Completing the square for H₆⁵⁺ as a square bipyramid

Nuclei 1–4 (charge 1) are at height z = 0, 1.05 from the z axis, at azimuths 0°, 90°, 180° and 270°; nucleus 5 (charge 1) is at (0,0,1.2); nucleus 6 (charge 1) is at (0,0,−1.2). They are held fixed. An electron in ℝ³, at distances r₁, …, r₆ from them, has H = −½Δ − 1/r₁ − … − 1/r₆ in atomic units. We bound its ground energy E from below by an inequality that holds point by point.

Bounds are rounded outwards (lower ones down, upper ones up). Gaps, and the percentages of them closed, come from the printed numbers.

For any real vector field F, ‖∇ψ + Fψ‖² ≥ 0 shows that E is at least the infimum of W = V + ½div F − ½|F|², V being H's potential. With unit vectors uᵢ pointing away from the nuclei, div uᵢ = 2/rᵢ. So F = u₁ + u₂ + u₃ + u₄ + u₅ + u₆ cancels V exactly, but reaches |F| = 6 far away and proves only E ≥ −18.

The point group D₄h makes the sites within {1–4} and {5,6} equivalent. The distances are
site | to 1 | to 2 | to 3 | to 4 | to 5 | to 6
1 | 0 | 1.48 | 2.1 | 1.48 | 1.59 | 1.59
5 | 1.59 | 1.59 | 1.59 | 1.59 | 0 | 2.4

Keep those cusps but let F = Σ fᵢuᵢ weaken with tᵢ = rᵢ/(rᵢ + 1.5). Then V + ½div F = Σ [(fᵢ − Zᵢ)/rᵢ + ½uᵢ·∇fᵢ], Zᵢ being the charges. Tuning the coefficients, and then searching among round ones nearby, gives
f₁ = 1 − 1.8t₁ − 3.3t₁² + 1.8t₁(t₂+t₄) − t₁t₃ + 1.3t₁(t₅+t₆),
f₅ = 1 − 1.5t₅ − 3.1t₅² + 0.8t₅(t₁+t₂+t₃+t₄) − 0.5t₅t₆,
and the others by symmetry. Far away every t is 1, so Σ fᵢ = 4×1.1 + 2×(−0.9) = 2.6 and W = −3.38. At some nearer points, in floating point, with W from the two rounded columns before it:
point | all tᵢ | all fᵢ | V + ½div F | ½F² | W
centroid | 0.41 0.41 0.41 0.41 0.44 0.44 | 0.62 0.62 0.62 0.62 0.21 0.21 | −4.255 | 0.000 | −4.255
midway 1–2 | 0.33 0.33 0.53 0.53 0.48 0.48 | 0.80 0.80 0.44 0.44 0.09 0.09 | −3.684 | 0.393 | −4.077
midway 1–5 | 0.35 0.47 0.53 0.47 0.35 0.56 | 0.79 0.50 0.45 0.50 0.51 −0.08 | −3.693 | 0.472 | −4.165
1.5 beyond 1, seen from the centroid | 0.50 0.65 0.71 0.65 0.65 0.65 | 0.94 0.54 0.58 0.54 −0.21 −0.21 | −1.448 | 2.265 | −3.713
1.5 beyond 5, seen from the centroid | 0.66 0.66 0.66 0.66 0.50 0.72 | 0.56 0.56 0.56 0.56 0.35 −0.36 | −1.482 | 2.136 | −3.618
At a nucleus W stays finite, but can depend on the direction of approach: −3.48 ± 0.47 at 1 and −3.82 ± 0.25 at 5. The lowest value that a search finds is −4.278, at the distances 0.37, 1.8, 2.5, 1.8, 1.9, 1.9 from the nuclei. Points prove nothing between them, so interval arithmetic covers space, up to symmetry, with about 40000 boxes, and proves W ≥ −4.28 in all of them and beyond. Hence E ≥ −4.28.

W is concave in the coefficients, so tuning them is a convex problem. The proved floors below come from unrounded coefficients, tuned with a penalty on their size and a margin far away to spare boxes; the last column is the optimum without those, on sample points and uncertified. If ten million boxes give no proof, the penalty is raised, and the table counts only the last try. Gaps are measured from the top of −4.13186 ≤ E ≤ −4.13111, which 20 Sturmian shells give in 2.3 s.
terms in fᵢ | coefficients | E ≥ | gap/(−E) | boxes | time | optimum
tᵢ | 2 | −6.02 | 46% | 1000 | 0.5 s | −5.98
up to tᵢ² | 4 | −5.97 | 45% | 20000 | 0.3 s | −5.91
up to tᵢ⁴ | 8 | −4.55 | 10% | 20000 | 0.5 s | −4.53
up to tᵢ², tᵢtⱼ | 9 | −4.27 | 3.4% | 50000 | 1.0 s | −4.26
up to tᵢ³, tᵢtⱼ | 11 | −4.192 | 1.5% | 1000000 | 6.6 s | −4.191
up to tᵢ⁴, tᵢtⱼ, tᵢ²tⱼ, tᵢtⱼ² | 23 | −4.147 | 0.38% | 3000000 | 14 s | −4.142

From the optimum −5.91, two more powers of tᵢ close 78% of the gap, and the products tᵢtⱼ instead close 93%. Leaving out one product and its symmetric partners widens the fourth row's optimal gap by under a fifth for t₁t₂ (1.48 apart), t₁t₃ (2.1 apart), t₁t₅ (1.59 apart) or t₅t₆ (2.4 apart).